Josephson array at offset charge 1/2 on the honeycomb lattice: moment bootstrap

On the infinite honeycomb lattice, each site has a phase θ and an integer charge n = −i∂/∂θ. A site has 3 neighbours. With ν = n − 1/2 and θ_ij = θ_i − θ_j,
H = ½ Σ ν_i² + (1/6) Σ_⟨ij⟩ ν_i ν_j − 0.2 Σ_⟨ij⟩ cos θ_ij.
Bound the ground-state energy per site, e.

Bounds and proved ranges are rounded outwards (lower ends down, upper ends up). Gaps come from the rounded bounds.

A first lower bound is an uncertainty relation. Let C + iS = 0.2 Σ_j exp i(θ − θ_j) around a site, so that C² + S² ≤ 0.36. For A = ν − iS, A†A ≥ 0 reads ν² ≥ C − S². Using 2ν_i ν_j ≥ −ν_i² − ν_j², a site's energy is at least ¼ν² − ½C ≥ ¼C² − ¼C − 0.09, so e ≥ −0.1525. Using instead ν² ≥ 1/4 and C ≤ 0.6 gives −0.2375.

Trial states give the upper bounds 0.0258 from a mean-field product with ⟨n⟩ = 0.50 and |⟨exp iθ⟩| = 0.64; 0.0104 from a product of clusters of 4 sites.

The bootstrap works with the moments of a large periodic lattice's ground state, which stays a ground state when averaged over the space group, complex conjugation, the global phase and (θ, ν) → (−θ, −ν). Let 1 be a neighbour of site 0, and average over the choices. Products are Weyl-ordered. Then
e = ½⟨ν²⟩ + ¼⟨ν₀ν₁⟩ − 0.3⟨cos(θ₀ − θ₁)⟩.
Minimizing this under constraints that the ground state obeys gives a lower bound. For any operators O, the matrix ⟨O†O′⟩ is positive (positivity), and ⟨[H, O]⟩ = 0 (stationarity). As no O can lower the energy, the matrix G(O, O′) = ½⟨O†[H, O′] + O′†[H, O]⟩ is positive too (stability). For example,
G(ν, ν) = 0.3⟨cos(θ₀ − θ₁)⟩
G(exp(iθ), exp(iθ)) = 1/2

The first rung is positivity for the operators 1, ν₀, and ν_j and exp ±iθ_0j for the 3 neighbours j of site 0. Later rungs add stationarity and stability, which grow with the moments in use, and these groups of operators (not counting any that the first rung has):
phases (19 operators): exp iθ within three steps
far (51 operators): ν and exp iθ_ij on bonds with an end within two steps
two-step (18 operators): exp iθ_ik for two-step paths ijk that contain site 0
doubles (36 operators): exp 2iθ_ij on bonds with an end within one step, and exp ±i(θ_ji + θ_jk) for paths ijk that contain site 0
kicks (56 operators): exp iθ_i times 1, ν_i, ν_j or exp iθ_ij on the same bonds
currents (36 operators): ν_i exp ±iθ_ij there
integers: ⟨O†N(N − 1)O′⟩ is positive for phase factors O, as N = n₀ or n₀ + n_j is a whole number
Each dual certificate is checked in interval arithmetic. Its residual is controlled by a priori bounds from ⟨ν²⟩ ≤ 2.0, which holds because e is at most the energy of n = 0.

Each row keeps the earlier constraints. Where there was a choice, the first column shows the gap that each candidate would leave, and the best was taken. Gaps to 0.0104 are relative to the best trial state's gain over the state n = 0, which is 3/16 − 0.0104 = 0.1771.
gap if added | added | moments | largest matrix | e ≥ | gap | seconds (other candidates excluded)
– | first rung | 7 | 11 | −0.0982 | 61% | 0.01
phases 61%, far 55%, two-step 53%, doubles 47%, kicks 38%, currents 40%, integers 54%, stationarity 61%, stability 61% | kicks | 76 | 56 | −0.0569 | 38% | 0.05
phases 38%, far 38%, two-step 38%, doubles 38%, currents 37%, integers 31%, stationarity 37%, stability 37% | integers | 125 | 56 | −0.0439 | 31% | 0.08
phases 30%, far 29%, two-step 30%, doubles 31%, currents 27%, stationarity 30%, stability 31% | currents | 160 | 56 | −0.0372 | 27% | 0.07
phases 26%, far 25%, two-step 26%, doubles 25%, stationarity 27%, stability 27% | far | 273 | 98 | −0.0345 | 25% | 0.2
phases 25%, two-step 24%, doubles 24%, stationarity 25%, stability 25% | doubles | 357 | 134 | −0.0315 | 24% | 0.5
phases 23%, two-step 23%, stationarity 23%, stability 24% | two-step | 589 | 152 | −0.0297 | 23% | 1
phases 23%, stationarity 22%, stability 23% | stationarity | 589 | 152 | −0.0293 | 22% | 0.9
phases 22%, stability 22% | stability | 2168 | 152 | −0.0288 | 22% | 17
– | phases | 2248 | 152 | −0.0286 | 22% | 18
The last rung has 78 stationarity equations. Its gap is 31% without integers, 24% without currents, 24% without far, 23% without doubles, 23% without two-step, 23% without stationarity and still 22% without any one of stability, kicks or phases.

Some optimal moments of the first and last rungs follow. They are uncertified, and quantities at an optimum use their unrounded values. Extremizing a moment on the last rung, with the energy held below the best trial state's, proves a range for it. A dash marks a first-rung moment that isn't in e, or a range that wasn't calculated.
moment | first rung | last rung | proved range
⟨ν²⟩ | 0.14 | 0.30 | 0.25 to 0.47
⟨cos(θ₀ − θ₁)⟩ | 0.52 | 0.49 | 0.23 to 0.58
⟨ν₀ν₁⟩ | −0.05 | −0.12 | −0.29 to −0.006
⟨cos(2θ₀ − 2θ₁)⟩ | – | 0.039 | –
In all, −0.0286 ≤ e ≤ 0.0104.

With kicks, integers, currents, far and doubles added, at other Josephson couplings:
factor | e ≥ | trial state's e | ⟨ν²⟩
1/4 | 0.0554 | 0.0608 | 0.249 to 0.276
1/2 | 0.032 | 0.056 | 0.24 to 0.37
2 | −0.192 | −0.142 | 0.25 to 0.72
4 | −0.585 | −0.524 | 0.34 to 1.07